TE gap above band 1 of a hexagonal photonic crystal of round holes, with plane group p6mm

Light in the plane of an infinite crystal obeys −∇·(∇H/ε) = (2πν)² H, for the field perpendicular to the plane, where ν is 1 over the vacuum wavelength. The cell is spanned by two unit vectors 120° apart. With centres in fractional coordinates, ε = 1 in a disc of radius 0.35 centred at (0, 0); and ε = 9 elsewhere. Bound max ν₁(k) and min ν₂(k) over the Brillouin zone.

Bounds, including that on |k|, are rounded outwards (lower ones down, upper ones up). So are the percentages that bound gap/midgap, which come from the printed bounds on ν.

Wave vectors are listed in the reciprocal basis, so exp(2πi G·r) is periodic for integers G = (h, j), and |G|² = (4/3)[h² + hj + j²]. The discs fill f = π×0.35²/(√3/2) ≈ 0.4444 of the cell. So 1/ε has mean 0.5061 and Fourier coefficients (8/9) × f F S, where F = 2J₁(x)/x at x = 2π|G| × radius, and S is the mean of exp(−2πi G·r) over the centres. These are the first few, with each entry calculated from unrounded values:

G | G² | x | F | S | coefficient
(1, 0) | 4/3 | 2.54 | 0.384 | 1 | 0.1516
(1, 1) | 4 | 4.40 | −0.092 | 1 | −0.0363
(2, 0) | 16/3 | 5.08 | −0.132 | 1 | −0.0522
(2, 1) | 28/3 | 6.72 | −0.027 | 1 | −0.0106
(3, 0) | 12 | 7.62 | 0.043 | 1 | 0.0169
(2, 2) | 16 | 8.80 | 0.060 | 1 | 0.0237
(3, 1) | 52/3 | 9.16 | 0.049 | 1 | 0.0194

Write [g] for a function's matrix in the kept plane waves. Ritz's method, with [1/ε], gives upper bounds. By Cauchy–Schwarz, multiplication by a positive g is at least the operator that is [1/g]⁻¹ on those waves and 0 on the rest. Apply that to g = 1/ε − 1/c, with a constant c > 9. The omitted waves then decouple and see ε = c. So replacing [1/ε] by 1/c + [1/g]⁻¹ gives lower bounds, so long as each omitted wave has |k + G|² ≥ cν².

For example, at k = (1/2, 0) keep the two waves with |k + G|² = 1/3, the next having 1. The better standing wave puts 0.4444 − 0.1705 of its squared gradient in the discs, so ν₁² ≤ (1/3)×(0.2739/1 + 0.7261/9), or ν₁ ≤ 0.344. For ν = 0.211, c ≈ 22.46, and the replacement's smaller eigenvalue is 1/c + 1/(0.2739×1.0466 + 0.7261×15.018) ≈ 0.1339, at least ν²/|k|² ≈ 0.1336. So ν₁ ≥ 0.211 there.

Symmetry and time reversal leave 1/12 of the zone, a triangle with corners Γ = (0, 0), M = (1/2, 0) and K = (1/3, 1/3). There |k| ≤ 0.667, so c = (least omitted |G| − 0.667)²/0.5², rounded down, serves up to ν = 0.5. The usual inverse rule, [ε]⁻¹, is the limit c → ∞, which has no such guarantee. Where a coarse search puts the edges:

waves | next G² | c | ν₁ at K | ν₂ at M | ν₂ by the inverse rule | time
19 | 28/3 | 22.8 | [0.249, 0.284] | [0.342, 0.434] | 0.355 | 13 ms
61 | 76/3 | 76.2 | [0.252, 0.265] | [0.357, 0.390] | 0.359 | 9 ms
199 | 76 | 259 | [0.2532, 0.2591] | [0.359, 0.378] | 0.360 | 51 ms
595 | 676/3 | 823 | [0.2533, 0.2565] | [0.3612, 0.3711] | 0.361 | 0.6 s

With 595 waves, the symmetry points and corners have:

k | vacuum ν² | ν₁ | ν₂
Γ | 0, 4/3 (×6) | [0.000, 0.001] | [0.465, 0.475]
M | 1/3 (×2) | [0.227, 0.231] | [0.361, 0.372]
K | 4/9 (×3) | [0.253, 0.257] | [0.382, 0.393]

The quadratic form is convex in k. So on a triangle, the top Ritz value in the centre's lowest state is greatest at a corner, and bounds ν₁ from above. Five triangles give ν₁ ≤ 0.307:

corners | its ν there
Γ, (1/4, 0), (1/6, 1/6) | 0.108, 0.152, 0.180
(1/6, 1/6), (1/3, 1/12), (1/4, 1/4) | 0.174, 0.213, 0.238
(1/4, 0), M, (1/6, 1/6) | 0.158, 0.289, 0.185
(1/4, 1/4), (1/3, 1/12), K | 0.232, 0.234, 0.296
(1/3, 1/12), M, K | 0.231, 0.256, 0.307

For ν₂, take the lower-bound form, replace it by its tangent in k at the centre, and add a large penalty, of rank one, on its own lowest state there. The least eigenvalue is then at most ν₂², and concave in k, so it's least at a corner. Five triangles give ν₂ ≥ 0.338:

corners | its ν there
Γ, (1/4, 0), (1/6, 1/6) | 0.460, 0.429, 0.429
(1/6, 1/6), M, K | 0.420, 0.338, 0.344
(1/4, 0), (1/3, 1/12), (1/6, 1/6) | 0.431, 0.384, 0.430
(1/4, 0), (3/8, 0), (1/3, 1/12) | 0.429, 0.386, 0.387
(3/8, 0), M, (1/3, 1/12) | 0.386, 0.347, 0.387

Now bisect the worst cell repeatedly, each half keeping its parent's bound if that is better.

triangles | max ν₁ ≤ | min ν₂ ≥ | gap/midgap ≥ | time
1 + 1 | 0.350 | 0.289 | not proved | 0.4 s
5 + 5 | 0.307 | 0.338 | 9.6% | 2.1 s
20 + 20 | 0.258 | 0.360 | 33.0% | 7.7 s
80 + 80 | 0.257 | 0.361 | 33.6% | 30 s

So 0.257 < ν < 0.361 has no TE mode. Conversely ν₁ ≥ 0.2533 at K and ν₂ ≤ 0.3711 at M, which encloses both edges and limits the ratio to 37.8%. Before rounding, the cutoff's uncertainty in those two levels makes up nearly all of the enclosures' combined width. Those two Ritz states hold 95% and 58% of their electric energy where ε = 9.

TM modes fill this gap: band 2 runs from below 0.251 at K to above 0.396 at Γ.

With 301 waves and other sizes:

radius | max ν₁ | min ν₂
0.29 | [0.236, 0.239] | [0.296, 0.307]
0.33 | [0.246, 0.250] | [0.336, 0.350]
0.37 | [0.262, 0.269] | [0.386, 0.403]
0.41 | [0.288, 0.299] | [0.445, 0.463]

Raising ε anywhere lowers every frequency, so 0.269 < ν < 0.336 stays free of TE modes even if each radius errs independently by up to 0.02.